Two-electron density-matrix bounds for triplet GaO⁺, (8e, 8o)

The bond length is set to 1.90 Å. H is the Coulomb Hamiltonian of 8 electrons in the 8 natural orbitals of a ³B₂ CASSCF/cc-pVDZ solution, with 15 inner orbitals (8 a₁, 1 a₂, 3 b₁, 3 b₂) kept full. This finite model is defined by its integrals in double precision, and its lower bounds say nothing about the continuum.

Orbitals (C2v labels; main atomic weights; outer means beyond the valence shells):
1 (a₁): O 2sσ
2 (b₁): O 2pπ
3 (a₁): σ; O 2p 55%, Ga 4s 42%
4 (a₁): σ*; Ga 4s 50%, O 2p 30%
5 (b₂): O 2pπ
6 (a₁): σ*; Ga 4p 52%, O 2p 12%, non-valence 26%
7 (b₁), 8 (b₂): partly outer O pπ

The determinant Φ with occupations |22211000⟩ and unpaired spins up lies at −1997.7257 hartree. E is H's lowest triplet eigenvalue, in millihartree (mEh) from there, and −E will be called the correlation energy. How closely does each positivity condition bound E, and what does it forbid?

Energy bounds are rounded outwards (lower ones down, upper ones up). The gaps and percentages that follow come from the printed numbers, and are rounded down where marked ≥.

⟨H⟩ is linear in the one- and two-electron density matrices (the moments), so its minimum under conditions that every state obeys is a lower bound, here certified in interval arithmetic. The minimizing moments are called the optimum. With annihilators a, occupations n = a†a and their total N, ⟨B†B⟩ ≥ 0 for any linear combination B of monomials aa (D), a†a† (Q) or a†a (G). For aaa (T1) or a†aa (T2), the three-electron terms cancel in ⟨B†B + BB†⟩ ≥ 0. With S_z = S = 1, the sum rules are ⟨X(N↑ − 5)⟩ = ⟨X(N↓ − 3)⟩ = ⟨XS₊⟩ = 0 for X = 1 or a†a. They fix 10 ↑↑, 15 ↑↓ and 3 ↓↓ electron pairs, and 3, 15 and 10 hole pairs. The 876 distinct moments fill blocks of these sizes.
operators | A₁ | A₂ | B₁ | B₂
D, Q, ΔS_z = 0 | 24 | 8 | 16 | 16
D, Q, ΔS_z = ±1 | 8 | 4 | 8 | 8
G, ΔS_z = 0 | 48 | 16 | 32 | 32
G, ΔS_z = ±1 | 24 | 8 | 16 | 16
T1, ΔS_z = ±1/2 | 64 | 48 | 56 | 56
T1, ΔS_z = ±3/2 | 12 | 16 | 14 | 14
T2, ΔS_z = ±1/2 | 224 | 144 | 184 | 184
T2, ΔS_z = ±3/2 | 64 | 48 | 56 | 56

H couples Φ by V = 130 mEh to a function with occupations |22111100⟩ that lies Δ = 841 above it, so those two alone reach about Δ/2 − √(V² + Δ²/4) = −20. Full CI (592 ³B₂ functions) gives a state Ψ with the leading weights |22211000⟩ 0.948, |22111100⟩ 0.015, |21111110⟩ 0.0048, |20211020⟩ 0.0047, |21121010⟩ 0.0043, |22011200⟩ 0.0042 and occupations 1.995, 1.972, 1.956, 1.006, 0.992, 0.039, 0.028, 0.011. Another triplet lies only about 2.6 mEh higher, so an optimum may resemble a mixture of states more than Ψ. Ψ proves E ≤ −91.911 and is numerically exact, so a lower bound's gap to that is its own slack. Among cheaper upper bounds, CISD (91 functions) gives −87.6, CISDT (288 functions) gives −90.14 and CISDTQ (502 functions) gives −91.847, with excitations counted by orbital occupations.

In the ladder, Pauli caps each spin orbital at one electron. An eigenvalue is the least value of a condition's mean square over B with coefficients of norm 1, and the last column has those below −10⁻⁵ of the next two conditions, at each optimum.
conditions | E ≥ | gap | gap over −E | seconds | eigenvalues
D | −4129 | 4037.089 | 4392% | 0.8 | Q −2.6, G −10
D+Pauli | −3015 | 2923.089 | 3180% | 0.8 | Q −1.0, G −4.2
DQ | −651 | 559.089 | 608% | 0.9 | G −1.2, T1 −0.27
DG | −116.9 | 24.989 | 27% | 1.5 | Q −0.029, T1 −0.027
DQG | −103.52 | 11.609 | 13% | 1.7 | T1 −0.0062, T2 −0.0085
DQG+T1 | −98.06 | 6.149 | 6.7% | 3.2 | T2 −0.0026
DQG+T2 | −92.277 | 0.366 | 0.40% | 19 | T1 −0.00019
DQG+T1+T2 | −92.270 | 0.359 | 0.39% | 22 | –

D alone lets orbital 1 [O 2sσ] hold 3.67 electrons, and Pauli closes 28% of the D gap.

The D+Pauli optimum violates Q, for example on orbitals 3 [σ] and 4 [σ*]. For B = a†₃↑a†₄↑, B†B = (1−n₃↑)(1−n₄↑) = 1 − n₃↑ − n₄↑ + n₃↑n₄↑ has the rounded mean 0.000 in Ψ, but −0.763 in that optimum. In all, Q closes 81% of the D+Pauli gap. Imposing this inequality alone gives E ≥ −3005, or 0.4% of the gain from Q. All of Q on these 2 orbitals gives E ≥ −2704, or 13% of that gain.

The DQ optimum violates G, for example on orbitals 7, 8 [partly outer O pπ]. For B = a†₈↑a₇↑, B†B = n₇↑(1−n₈↑) = n₇↑ − n₇↑n₈↑ has the mean 0.012 in Ψ, but −0.093 in that optimum. In all, G closes 98% of the DQ gap. Imposing this inequality alone gives E ≥ −648, or 0.5% of the gain from G. All of G on these 2 orbitals gives E ≥ −648, or 0.5% of that gain.

The DG optimum violates Q, for example on orbitals 1 [O 2sσ], 3 [σ] and 4, 6 [σ*]. Take B₁ = a†₄↓a†₆↑, B₂ = a†₃↓a†₄↑ and B₃ = a†₁↑a†₁↓.
rounded mean of | Ψ | DG
B₁†B₁ = (1−n₄↓)(1−n₆↑) = 1 − n₄↓ − n₆↑ + n₄↓n₆↑ | 0.967 | 0.954
B₂†B₂ = (1−n₃↓)(1−n₄↑) = 1 − n₃↓ − n₄↑ + n₃↓n₄↑ | 0.010 | 0.011
B₃†B₃ = (1−n₁↑)(1−n₁↓) = 1 − n₁↑ − n₁↓ + n₁↑n₁↓ | 0.001 | 0.006
B₁†B₂ = a₆↑a₄↓a†₃↓a†₄↑ = a†₃↓a†₄↑a₆↑a₄↓ | −0.093 | −0.107
B₁†B₃ = a₆↑a₄↓a†₁↑a†₁↓ = a†₁↑a†₁↓a₆↑a₄↓ | −0.011 | −0.049
B₂†B₃ = a₄↑a₃↓a†₁↑a†₁↓ = a†₁↑a†₁↓a₄↑a₃↓ | 0.002 | −0.002
For B = B₁ + 5B₂ + 4B₃, the last column gives ⟨B†B⟩ = 0.954 + 25×0.011 + 16×0.006 − 10×0.107 − 8×0.049 − 40×0.002 = −0.217, against 0.295 in Ψ. In all, Q closes 54% of the DG gap. Imposing this 3×3 block alone gives E ≥ −116.4, or 3.7% of the gain from Q. All of Q on these 4 orbitals gives E ≥ −115.1, or 13% of that gain.

The DQG optimum violates T1, for example on orbitals 2, 5 [O 2pπ] and 7 [partly outer O pπ]. Take B₁ = a₇↓a₇↑a₅↓ and B₂ = a₅↓a₂↓a₂↑ (braces are anticommutators).
rounded mean of | Ψ | DQG
{B₁†, B₁} = n₅↓n₇↑n₇↓ + (1−n₅↓)(1−n₇↑)(1−n₇↓) = 1 − n₅↓ − n₇↑ − n₇↓ + n₅↓n₇↑ + n₅↓n₇↓ + n₇↑n₇↓ | 0.9762 | 0.6496
{B₂†, B₂} = n₂↑n₂↓n₅↓ + (1−n₂↑)(1−n₂↓)(1−n₅↓) | 0.0072 | 0.0023
{B₁†, B₂} = [n₅↓ + (1−n₅↓)]a†₇↑a†₇↓a₂↓a₂↑ = a†₇↑a†₇↓a₂↓a₂↑ | −0.0702 | −0.0578
In the last column the cross term's size exceeds the Cauchy–Schwarz limit √(0.6496×0.0023) = 0.0387. For B = B₁ + 8B₂, ⟨B†B + BB†⟩ = 0.6496 + 64×0.0023 − 16×0.0578 = −0.1280, against 0.3138 in Ψ. In all, T1 closes 47% of the DQG gap. Imposing this 2×2 block alone gives E ≥ −103.43, or 1.6% of the gain from T1. All of T1 on these 3 orbitals gives E ≥ −103.36, or 2.9% of that gain.

The DQG optimum violates T2, for example on orbitals 2, 5 [O 2pπ] and 7 [partly outer O pπ]. Take B₁ = a†₂↑a₇↓a₅↓ and B₂ = a†₇↑a₅↓a₂↓.
rounded mean of | Ψ | DQG
{B₁†, B₁} = (1−n₂↑)n₅↓n₇↓ + n₂↑(1−n₅↓)(1−n₇↓) = n₂↑ − n₂↑n₅↓ − n₂↑n₇↓ + n₅↓n₇↓ | 0.9764 | 0.6475
{B₂†, B₂} = n₂↓n₅↓(1−n₇↑) + (1−n₂↓)(1−n₅↓)n₇↑ | 0.0074 | 0.0019
{B₁†, B₂} = [n₅↓ + (1−n₅↓)]a†₇↑a†₇↓a₂↓a₂↑ = a†₇↑a†₇↓a₂↓a₂↑ | −0.0702 | −0.0578
In the last column the cross term's size exceeds the Cauchy–Schwarz limit √(0.6475×0.0019) = 0.0351. For B = B₁ + 8B₂, ⟨B†B + BB†⟩ = 0.6475 + 64×0.0019 − 16×0.0578 = −0.1557, against 0.3268 in Ψ. In all, T2 closes 97% of the DQG gap. Imposing this 2×2 block alone gives E ≥ −103.45, or 0.6% of the gain from T2. All of T2 on these 3 orbitals gives E ≥ −103.42, or 0.9% of that gain.

The DQG+T1 optimum violates T2, for example on orbitals 1 [O 2sσ] and 4, 6 [σ*]. Take B₁ = a†₁↓a₄↓a₁↑ and B₂ = a†₁↓a₆↓a₁↑.
rounded mean of | Ψ | DQG+T1
{B₁†, B₁} = n₁↑(1−n₁↓)n₄↓ + (1−n₁↑)n₁↓(1−n₄↓) = n₁↓ − n₁↑n₁↓ + n₁↑n₄↓ − n₁↓n₄↓ | 0.00102 | 0.00047
{B₂†, B₂} = n₁↑(1−n₁↓)n₆↓ + (1−n₁↑)n₁↓(1−n₆↓) | 0.00068 | 0.00018
{B₁†, B₂} = [n₁↑(1−n₁↓) − (1−n₁↑)n₁↓]a†₄↓a₆↓ = (n₁↑ − n₁↓)a†₄↓a₆↓ | 0.00034 | 0.00062
In the last column the cross term's size exceeds the Cauchy–Schwarz limit √(0.00047×0.00018) = 0.00029. For B = B₁ − B₂, ⟨B†B + BB†⟩ = 0.00047 + 0.00018 − 2×0.00062 = −0.00059, against 0.00102 in Ψ. In all, T2 closes 94% of the DQG+T1 gap. Imposing this 2×2 block alone gains next to nothing. All of T2 on these 3 orbitals gives E ≥ −98.00, or 1.0% of the gain from T2.

The optima's moments, here and above, are uncertified. In this selection, n with no arrow counts both spins, and S is an orbital's spin.
rounded mean of | Ψ | DQG+T1+T2 | DQG+T1 | DQG | DQ
n₁ | 1.995 | 1.995 | 1.993 | 1.990 | 1.736
n₂ | 1.972 | 1.962 | 1.692 | 1.628 | 1.421
n₃ | 1.956 | 1.956 | 1.948 | 1.948 | 1.468
n₄ | 1.006 | 1.006 | 1.009 | 1.010 | 1.082
n₅ | 0.992 | 1.002 | 1.270 | 1.330 | 1.358
n₆ | 0.039 | 0.040 | 0.043 | 0.044 | 0.410
n₇ | 0.028 | 0.028 | 0.026 | 0.028 | 0.274
n₈ | 0.011 | 0.012 | 0.019 | 0.022 | 0.250
a†₇↑a†₇↓a₂↓a₂↑ | −0.070 | −0.070 | −0.058 | −0.058 | −0.205
a†₆↑a†₆↓a₃↓a₃↑ | −0.065 | −0.065 | −0.068 | −0.074 | −0.124
a†₆↑a†₆↓a₁↓a₁↑ | −0.015 | −0.015 | −0.018 | −0.021 | −0.032
S₄·S₅ | 0.242 | 0.239 | 0.172 | 0.154 | −0.020
S₂·S₇ | −0.010 | −0.010 | −0.007 | −0.006 | 0.004

So −92.270 ≤ E ≤ −91.911. CISD provably holds at least 87.6/103.52 ≥ 84.6% of the correlation energy by DQG, and 87.6/92.270 ≥ 94.9% by DQG+T1+T2.